Is Seidl's plan optimal for three electrons with a softened Coulomb repulsion?

On a continuous line, the unit cells from x = 0 to 8 have constant densities ρ = A 0.9, B 0.7, C 0.5, D 0.3, E 0.2, F 0.2, G 0.1, H 0.1. Pairs at distance d repel with w = 1/√(d² + 25). V is the least mean repulsion of any plan, a joint distribution of the 3 positions with density ρ.

Bounds on V are rounded outwards (lower ones down, upper ones up), and percentages come from the printed numbers. Numbers after “at least” are rounded down, and those after “within” up, as is the constant κ.

With ∫xρ = 7.2 and ∫x²ρ = 28.80, the mean d² of a pair is at most (28.80 − 51.84/3) ≈ 11.5, which would need a fixed centre of mass. As w is falling and convex in d², V ≥ 0.496.

The running totals of ρ are 0.9, 1.6, 2.1, 2.4, 2.6, 2.8, 2.9, 3. Seidl's plan puts particles where they reach t, t + 1 and t + 2, for t uniform in (0, 1), moving linearly through
t | positions | repulsion, at the unrounded positions
0 | 0, 1.14, 2.8 | 0.559
0.1 | 0.11, 1.29, 3 | 0.557
0.4 | 0.44, 1.71, 4 | 0.539
0.6 | 0.67, 2, 5 | 0.516
0.8 | 0.89, 2.4, 6 | 0.494
0.9 | 1, 2.6, 7 | 0.469
1 | 1.14, 2.8, 8 | 0.446
Integrating over t gives V ≤ 0.5204740. The plan would be optimal if w were convex in d, but w is concave below d ≈ 3.54. The tangent at d = 6.37 stays under w down to 0, and using it on that stretch makes w convex and gives V ≥ 0.4993489. The two differ because neighbours come within 1.15.

A plan on cell centres becomes a continuous one, with the same distances, when all particles slide together across their cells. This one gives V ≤ 0.5188:
probability | cells | d | repulsion, rounded
0.2 | ABE | 1, 4, 3 | 0.1961 + 0.1562 + 0.1715 = 0.5238
0.2 | ABF | 1, 5, 4 | 0.1961 + 0.1414 + 0.1562 = 0.4937
0.1 | ABG | 1, 6, 5 | 0.1961 + 0.1280 + 0.1414 = 0.4655
0.1 | ACC | 2, 2, 0 | 0.1857 + 0.1857 + 0.2000 = 0.5714
0.3 | ACD | 2, 3, 1 | 0.1857 + 0.1715 + 0.1961 = 0.5533
0.1 | BBH | 0, 6, 6 | 0.2000 + 0.1280 + 0.1280 = 0.4560

For a lower bound, take any plan and round each coordinate up or down at random, independently and without bias, to a mesh of spacing h. That adds a variance of h²/6 on average, so if w″ ≤ κ the repulsion rises by at most κh²/6 for each pair, or κh²/2 in all. Here w″ peaks at d² = 37.5, and κ = 0.00162 suffices. Whatever the plan, each cell's weight goes equally to its ends, giving node occupations m. So for any potential u on the nodes, the rounded plan costs at least the mesh bound, Σmu + min(repulsion − Σu), minimized over all their configurations. For h = 1, with an optimal u rounded:
x = 0, 1, 2, 3, 4, 5, 6, 7, 8: m = 0.45, 0.8, 0.6, 0.4, 0.25, 0.2, 0.15, 0.1, 0.05; u = 0.1124, 0.137, 0.1478, 0.1375, 0.1118, 0.0828, 0.0533, 0.0252, 0
Rounded down, Σmu is 0.35888 and the minimum is 0.15554, with particles at 1, 1 and 6.

Finer meshes, with upper bounds from sliding plans across cells of side h (the best of which stands for V in gap/V), give
h | nodes | mesh bound | κh²/2, rounded up | V ≥ | V ≤ | gap/V | time
1 | 9 | 0.5144 | 0.0009 | 0.5135 | 0.5188 | 1.0% | 0.02 s
1/2 | 17 | 0.51606 | 0.00021 | 0.51585 | 0.51716 | 0.25% | 0.02 s
1/4 | 33 | 0.51647 | 0.00006 | 0.51641 | 0.51676 | 0.068% | 0.03 s
1/8 | 65 | 0.516590 | 0.000013 | 0.516577 | 0.516659 | 0.016% | 0.08 s
1/16 | 129 | 0.5166173 | 0.0000032 | 0.5166141 | 0.5166343 | 0.0039% | 0.3 s
1/32 | 257 | 0.5166240 | 0.0000008 | 0.5166232 | 0.5166284 | 0.0010% | 2 s

In the finest mesh plan, particles can coincide, and the centre of mass has variance 0.21, against 0.55 in Seidl's. A particle's mean distance to its nearest neighbour, by its cell, is (uncertified)
cell | A | B | C | D | E | F | G | H
Seidl's plan | 1.31 | 1.29 | 1.54 | 2.00 | 2.64 | 3.30 | 4.00 | 4.80
mesh plan | 1.47 | 0.70 | 0.78 | 1.20 | 2.71 | 4.12 | 5.18 | 5.74

The best of these bounds are 0.5166232 ≤ V ≤ 0.5166284, so Seidl's plan is too high by at least 0.74%. Changing the range in w = 1/√(d² + s), and taking the better of the mesh h = 1/16 and the bounds from Seidl's plan:
s | V ≥ | V ≤ | Seidl's plan | which is
2.25 | 1.06196 | 1.06215 | 1.06215 | within 0.018%, but not proved optimal
9 | 0.74379 | 0.74386 | 0.74737 | too high by at least 0.47%
64 | 0.349211 | 0.349218 | 0.351109 | too high by at least 0.54%
225 | 0.195365 | 0.195367 | 0.195879 | too high by at least 0.26%